Levels of a sum of two powers in two dimensions, bounded by its classical partition function

In the continuum in two dimensions, H = −∇² + V(r) (ħ = 1, mass ½), with V(r) = r^(3/2) + r. Bound the lowest level E for |m| = 0, 1, 2, 7, 8, 9 and 10, from integrals of the Boltzmann factor e^(−tV). Errors, in brackets, are relative to the kinetic energy.

Bounds are rounded outwards (lower ones down, upper ones up). Errors come from the printed numbers, unless stated otherwise.

Dividing out r^|m| makes each of these levels a ground state in D = 2 + 2|m| dimensions. There the classical partition function is Z = cJ/t^(D/2), with J = ∫r^(D−1) e^(−tV) dr and c = 2^(1−D)/Γ(D/2). Golden–Thompson gives e^(−tE) ≤ Z for every t (Symanzik's bound). One can instead bound the kinetic energy by the density's entropy (log-Sobolev), and then use Gibbs' variational principle. That raises the bound to E ≥ (D ln(e/2) − ln Z)/t, which is exact for an oscillator. For comparison, Hardy's inequality gives E ≥ min[V + 0.25(D − 2)²/r²]. From above, ψ = e^(−tV/2) has the energy ⟨V⟩ + 0.25t²⟨V′²⟩, where V′ = 1 + 1.5√r. Integrals are enclosed in interval arithmetic, and errors are measured from the middle of a validated node count's interval.

For m = 0, D = 2, c = 1/2 and 2.7948 < E < 2.7949, with a kinetic energy near 1.08.
- Symanzik, at t = 1.2: J ≈ 0.1735 and ln Z ≈ −2.627, so E ≥ 2.18 (57%).
- Log-Sobolev, at t = 0.94: J ≈ 0.25645, so tE is at least about 0.6137 + 1.9921, and E ≥ 2.772 (2.1%). Numerically, Gibbs' step causes 80% of the unrounded error.
- The trial state, at t = 0.89: ⟨V⟩ ≈ 1.787 and ⟨V′²⟩ ≈ 5.6053, so E ≤ 2.90 (9.7%).

The log-Sobolev bound in the other sectors:
|m| | c | t | J | ln Z | lower
1 | 1/8 | 1.05 | 0.17419 | −3.9246 | 4.906 (1.2%)
2 | 1/64 | 1.12 | 0.27371 | −5.7946 | 6.817 (0.83%)
7 | 1/165150720 | 1.34 | 418.72 | −15.2265 | 15.026 (0.32%)
8 | 1/5284823040 | 1.37 | 3323.8 | −17.1125 | 16.522 (0.27%)
9 | 1/190253629440 | 1.4 | 29499 | −19.0442 | 17.986 (0.25%)
10 | 1/7610145177600 | 1.42 | 323440 | −20.8310 | 19.423 (0.22%)

The other two lower bounds, the trial state's upper bound, and the true level with its uncertified kinetic energy:
|m| | Hardy | Symanzik | trial state | E between | ⟨T⟩
1 | 2.98 (102%) | 3.86 (56%) | 5.019 (4.7%) | 4.9294 and 4.9295 | 1.92
2 | 5.09 (65%) | 5.36 (55%) | 6.918 (2.9%) | 6.8392 and 6.8393 | 2.68
7 | 13.64 (23%) | 11.77 (55%) | 15.105 (1.0%) | 15.0449 and 15.0450 | 5.99
8 | 15.16 (21%) | 12.93 (55%) | 16.598 (0.88%) | 16.5400 and 16.5401 | 6.60
9 | 16.66 (19%) | 14.08 (55%) | 18.062 (0.81%) | 18.0039 and 18.0040 | 7.19
10 | 18.12 (17%) | 15.20 (55%) | 19.496 (0.71%) | 19.4404 and 19.4405 | 7.77

Hardy beats Symanzik for |m| = 7, 8, 9 and 10, but never beats log-Sobolev here.